Stability against breakup of charges (−2, −1, +1, −1, +2) of masses (5, 3, 2, 2, 1)

Five point charges move in continuous three-dimensional space, with H = Σ pᵢ²/2mᵢ + Σᵢ<ⱼ qᵢqⱼ/rᵢⱼ and ħ = 1. Particles 1 to 5 have charges −2, −1, +1, −1, +2 and masses 5, 3, 2, 2, 1. E is the bottom of the spectrum, at zero total momentum. Labels such as 13 name groups of particles. Is there a bound state, and by how much?

All bounds are rounded outwards (lower ones down, upper ones up). Percentages come from the printed numbers and, except the first trial function's, are rounded down.

By the HVZ theorem the continuum starts at the lowest breakup into two fragments. A trial energy proves binding only against lower bounds on those. A fragment with no attraction counts as 0, and a pair with attraction −g/r and ν = 1/mᵢ + 1/mⱼ has −g²/(2ν). Triples are bounded below by a verified local energy (Barta) or by their pairs, and quadruples by a splitting into triples. Upper bounds come from Gaussians or from their own breakups. Rounded outwards:
13: g = 2, ν = 0.7, energy [−2.8572, −2.8571]
15: g = 4, ν = 1.2, energy [−6.6667, −6.6666]
23: g = 1, ν = 5/6, energy −0.6
25: g = 2, ν = 4/3, energy −1.5
34: g = 1, ν = 1, energy −0.5
45: g = 2, ν = 1.5, energy [−1.3334, −1.3333]
123: [−2.8619, −2.8571], not shown to be below its pair 13
125: [−6.6792, −6.6666], not shown to be below its pair 15
134: [−2.8615, −2.8571], not shown to be below its pair 13
135: [−6.6779, −6.6666], not shown to be below its pair 15
145: [−6.6782, −6.6666], not shown to be below its pair 15
234: [−0.6033, −0.6004], at least 0.066% below its pair 23
235: [−1.5029, −1.5000], not shown to be below its pair 25
245: [−2.1699, −2.1655], at least 44% below its pair 25
345: [−1.3355, −1.3333], not shown to be below its pair 45
1234: [−2.8626, −2.8571]
1235: [−7.5991, −7.2689]
1245: [−6.6787, −6.6666]
1345: [−7.4189, −7.1666]
2345: [−2.3812, −2.1810]

The breakups are:
fragments | their charges | energy
1235 + 4 | 0, −1 | [−7.5991, −7.2689]
234 + 15 | −1, 0 | [−7.2700, −7.2670]
145 + 23 | −1, 0 | [−7.2782, −7.2666]
125 + 34 | −1, 0 | [−7.1792, −7.1666]
1345 + 2 | 0, −1 | [−7.4189, −7.1666]
135 + 24 | +1, −2 | [−6.6779, −6.6666]
1245 + 3 | −2, +1 | [−6.6787, −6.6666]
245 + 13 | 0, −1 | [−5.0271, −5.0226]
134 + 25 | −2, +1 | [−4.3615, −4.3571]
123 + 45 | −2, +1 | [−4.1953, −4.1904]
1234 + 5 | −3, +2 | [−2.8626, −2.8571]
2345 + 1 | +1, −2 | [−2.3812, −2.1810]
235 + 14 | +2, −3 | [−1.5029, −1.5000]
345 + 12 | +2, −3 | [−1.3355, −1.3333]
124 + 35 | −4, +3 | 0
The threshold is in [−7.5991, −7.2689].

A first trial function is exp(−Σ aᵢⱼrᵢⱼ²), with a₁₃ = 0.016, a₁₅ = 3.1, a₂₃ = 0.40, a₂₅ = 0.0043, a₃₄ = 0.0019, a₄₅ = 0.0034 and the rest zero. Its kinetic energy is (3/2)Σaν ≈ (3/2)(0.016 × 0.7 + 3.1 × 1.2 + 0.40 × 5/6 + 0.0043 × 4/3 + 0.0019 × 1 + 0.0034 × 1.5) ≈ 6.12. Each ⟨1/r⟩ is √(8/(πΩ)), where Ω is the pair's resistance in a network of conductances aᵢⱼ: Ω₁₂ = 48.08, Ω₁₃ = 46.59, Ω₁₄ = 194.8, Ω₁₅ = 0.3222, Ω₂₃ = 2.479, Ω₂₄ = 209.8, Ω₂₅ = 48.23, Ω₃₄ = 207.9, Ω₃₅ = 46.75, Ω₄₅ = 194.7. The potential energy is 2 × 0.2301 − 2 × 0.2338 + 2 × 0.1143 − 4 × 2.811 − 1.014 + 0.1102 − 2 × 0.2298 − 0.1107 + 2 × 0.2334 − 2 × 0.1144 ≈ −12.26. The total, about −6.14, is 19% short of −7.5991.

Sums of such Gaussians, with every aᵢⱼ locally optimized as a random search adds terms, under a growing cap on their widths (and, below 50 terms, for 8% weaker repulsions, as a first search without this stayed above the lowest breakup), give in ball arithmetic the upper bounds U. Margins are relative, and rounded down.
Gaussians | U | margin below −7.5991 | below −7.2689 (no proof) | seconds
1 | −6.04 | −20.6% | −17.0% | 0.03
4 | −7.06 | −7.10% | −2.88% | 0.2
12 | −7.09 | −6.70% | −2.47% | 0.9
35 | −7.1718 | −5.63% | −1.34% | 2.3
100 | −7.2731 | −4.29% | 0.0577% | 6.3
300 | −7.2740 | −4.28% | 0.0701% | 29
With one Gaussian, this search didn't improve on the function above.

The best U is 0.0051 below the fragments' own upper bound, but two upper bounds prove nothing. Binding stays unproved until 1235 + 4, 145 + 23 and 1345 + 2 can be shown to lie above −7.2740. A separate splitting of H into triples gives E ≥ −8.087, so the binding energy is at most 0.819.

In the last trial state (⟨1/r⟩ is rounded so as to raise the energy, and ⟨r⟩ is uncertified):
pairs | qᵢqⱼ | ⟨1/r⟩ | ⟨r⟩ | ⟨r⟩ of the pair alone
12 | +2 | 0.54584 | 3.13 | –
13 | −2 | 0.69717 | 3.09 | 0.525
14 | +2 | 0.0077778 | 164 | –
15 | −4 | 3.2742 | 0.462 | 0.450
23 | −1 | 1.1870 | 1.25 | 1.25
24 | +1 | 0.0077775 | 164 | –
25 | −2 | 0.56745 | 3.15 | 1.00
34 | −1 | 0.0077774 | 164 | 1.50
35 | +2 | 0.58670 | 3.14 | –
45 | −2 | 0.0077776 | 164 | 1.13